Barta and Temple with polynomials for a quadratic-plus-quartic potential in a box

(a) A particle in the interval |x| < 1, with ψ = 0 on the boundary, has H = −d²/dx² + V with V = 12x⁴ − 2x² (ħ²/2m = 1). E₀ is its lowest energy. Enclose E₀.
(b) As in (a), with V = 12x⁴ − 8x².
(c) As in (a), with V = 12x⁴ − 20x².

Bounds are rounded outwards (lower ones down, upper ones up), the second level without V is rounded down, and energy variances are rounded up. Gaps and percentages come from the rounded numbers as printed.

(a) The ground state has no node, so work among even states. By symmetry all formulas are written for x > 0.

If ψ > 0 inside, Barta's inequality gives E₀ ≥ inf U, where U = Hψ/ψ.

For ψ = (1 − x²)(1 − x²/5) = 1 − 6x²/5 + x⁴/5, Hψ = 12/5 − 22x²/5 + 72x⁴/5 − 74x⁶/5 + 12x⁸/5, and
  (5 − x²)(U − 7/3) = 1/3 − 23x²/3 + 62x⁴ − 12x⁶ = (529/12)(x² − 2/23)² + x⁴(215/12 − 12x²) ≥ 0
so E₀ ≥ 7/3 > 2.3333.

Without V the second level of this sector is 9π²/4 > 22. As
  V + 1/8 = 1/8 − 2x² + 12x⁴ = 8(x² − 1/8)² + 4x⁴ ≥ 0
H's second level is E₁ ≥ 22 − 1/8 > 21 = ρ. If E₁ ≥ ρ, then (H − E₀)(H − ρ) ≥ 0, so a state of mean energy η < ρ and variance σ² gives Temple's bounds η − σ²/(ρ − η) ≤ E₀ ≤ η.

For ψ = 1 − 4x²/3 + x⁴/3, (H − 3)ψ = −1/3 − 2x² + 41x⁴/3 − 50x⁶/3 + 4x⁸. Averaging over the normalized measure, ⟨xⁿ⟩ = 1/(n + 1). Then
  ‖ψ‖² = ⟨1 − 8x²/3 + 22x⁴/9 − 8x⁶/9 + x⁸/9⟩ = 1 − 8/9 + 22/45 − 8/63 + 1/81 = 1376/2835
  (ψ, (H − 3)ψ) = ⟨−1/3 − 14x²/9 + 146x⁴/9 − 320x⁶/9 + 277x⁸/9 − 98x¹⁰/9 + 4x¹²/3⟩ = −1/3 − 14/27 + 146/45 − 320/63 + 277/81 − 98/99 + 4/39 = −62576/405405
  ‖(H − 3)ψ‖² = ⟨1/9 + 4x²/3 − 46x⁴/9 − 392x⁶/9 + 2257x⁸/9 − 4244x¹⁰/9 + 3484x¹²/9 − 400x¹⁴/3 + 16x¹⁶⟩ = 1/9 + 4/9 − 46/45 − 56/9 + 2257/81 − 4244/99 + 268/9 − 80/9 + 16/17 = 10352/75735
so η = 3 + (−62576/405405)/(1376/2835) = 32983/12298 and σ² = (10352/75735)/(1376/2835) − (3911/12298)² < 0.181. Thus E₀ ≥ 32983/12298 − 0.181/(21 − 32983/12298) > 2.6720.

So 2.6720 ≤ E₀ ≤ 2.6820, a gap of 0.40% of the kinetic energy (2.49). Numerically (uncertified) E₀ ≈ 2.68008. On the same scale the lower bounds 2.3333 and 2.6720 miss it by 14% and 0.32%, and the upper by 0.077%.

(b) For ψ = (1 − x²)(1 + x²/4) = 1 − 3x²/4 − x⁴/4, Hψ = 3/2 − 5x² + 18x⁴ − 7x⁶ − 3x⁸, and
  (1 − x)(1 + x)(4 + x²)(U − 5/4) = 1 − 65x²/4 + 293x⁴/4 − 28x⁶ − 12x⁸ = (x² − 1/8)²[(1 − x²)(43 + 12x²) + 331/16] + 5/1024 + 5x²/32 + 2x⁴ ≥ 0
so E₀ ≥ 5/4 = 1.25.

For ψ = (1 − x²)(1 + x²/5 − x⁴/5) = 1 − 4x²/5 − 2x⁴/5 + x⁶/5, Hψ = 8/5 − 16x²/5 + 62x⁴/5 − 32x⁶/5 − 32x⁸/5 + 12x¹⁰/5, and
  (1 − x)(1 + x)(5 + x² − x⁴)(U − 3/2) = 1/2 − 10x² + 65x⁴ − 67x⁶/2 − 32x⁸ + 12x¹⁰ = (x² − 1/12)²[12x²(x² − 5/4)² + (529/9 − 172x²/3)] + 119/1296 + 37x²/576 ≥ 0
so E₀ ≥ 3/2 = 1.5.

As
  V + 4/3 = 4/3 − 8x² + 12x⁴ = 12(x² − 1/3)² ≥ 0
H's second level is E₁ ≥ 22 − 4/3 > 20 = ρ.

For ψ = 1 − 7x²/6 + x⁴/6, (H − 2)ψ = 1/3 − 23x²/3 + 21x⁴ − 46x⁶/3 + 2x⁸. Averaging over the normalized measure, ⟨xⁿ⟩ = 1/(n + 1). Then
  ‖ψ‖² = ⟨1 − 7x²/3 + 61x⁴/36 − 7x⁶/18 + x⁸/36⟩ = 1 − 7/9 + 61/180 − 1/18 + 1/324 = 206/405
  (ψ, (H − 2)ψ) = ⟨1/3 − 145x²/18 + 30x⁴ − 370x⁶/9 + 421x⁸/18 − 44x¹⁰/9 + x¹²/3⟩ = 1/3 − 145/54 + 6 − 370/63 + 421/162 − 4/9 + 1/39 = −331/7371
  ‖(H − 2)ψ‖² = ⟨1/9 − 46x²/9 + 655x⁴/9 − 2990x⁶/9 + 6097x⁸/9 − 2024x¹⁰/3 + 2872x¹²/9 − 184x¹⁴/3 + 4x¹⁶⟩ = 1/9 − 46/27 + 131/9 − 2990/63 + 6097/81 − 184/3 + 2872/117 − 184/45 + 4/17 = 84163/626535
so η = 2 + (−331/7371)/(206/405) = 35837/18746 and σ² = (84163/626535)/(206/405) − (1655/18746)² < 0.257. Thus E₀ ≥ 35837/18746 − 0.257/(20 − 35837/18746) > 1.8975.

So 1.8975 ≤ E₀ ≤ 1.9118, a gap of 0.58% of the kinetic energy (2.48). Numerically (uncertified) E₀ ≈ 1.90744. On the same scale the lower bounds 1.2500, 1.5000 and 1.8975 miss it by 27%, 16% and 0.40%, and the upper by 0.18%.

(c) For ψ = (1 − x²)(1 + x²) = 1 − x⁴, Hψ = −8x² + 12x⁴ + 20x⁶ − 12x⁸, and
  (1 − x)(1 + x)(1 + x²)(U + 71/64) = 71/64 − 8x² + 697x⁴/64 + 20x⁶ − 12x⁸ = (x² − 1/4)²[x²(14 − 12x²) + 71/4] + 57x⁴/64 ≥ 0
so E₀ ≥ −71/64 > −1.110.

For ψ = (1 − x²)(1 + x² − 2x⁴/3) = 1 − 5x⁴/3 + 2x⁶/3, Hψ = −8x⁴ + 100x⁶/3 − 100x⁸/3 + 8x¹⁰, and
  (3 + 3x² − 2x⁴)(U + 1/8) = 3/8 + 3x²/8 − 97x⁴/4 + 76x⁶ − 24x⁸ = (x² − 1/4)²[x²(64 − 24x²) + 5/4] + 8(x² − 3/16)² + 1/64 ≥ 0
so E₀ ≥ −1/8 = −0.125.

As
  V + 25/3 = 25/3 − 20x² + 12x⁴ = 12(x² − 5/6)² ≥ 0
H's second level is E₁ ≥ 22 − 25/3 > 13 = ρ.

For ψ = 1 − x², Hψ = 2 − 20x² + 32x⁴ − 12x⁶. Averaging over the normalized measure, ⟨xⁿ⟩ = 1/(n + 1). Then
  ‖ψ‖² = ⟨1 − 2x² + x⁴⟩ = 1 − 2/3 + 1/5 = 8/15
  (ψ, Hψ) = ⟨2 − 22x² + 52x⁴ − 44x⁶ + 12x⁸⟩ = 2 − 22/3 + 52/5 − 44/7 + 4/3 = 4/35
  ‖Hψ‖² = ⟨4 − 80x² + 528x⁴ − 1328x⁶ + 1504x⁸ − 768x¹⁰ + 144x¹²⟩ = 4 − 80/3 + 528/5 − 1328/7 + 1504/9 − 768/11 + 144/13 = 71572/45045
so η = (4/35)/(8/15) = 3/14 and σ² = (71572/45045)/(8/15) − (3/14)² < 2.94. Thus E₀ ≥ 3/14 − 2.94/(13 − 3/14) = −981/62650 > −0.016.

So −0.016 ≤ E₀ ≤ 0.215, a gap of 8.4% of the kinetic energy (2.76). Numerically (uncertified) E₀ ≈ 0.0822. On the same scale the lower bounds −1.110, −0.125 and −0.016 miss it by 43%, 7.5% and 3.6%, and the upper by 4.8%.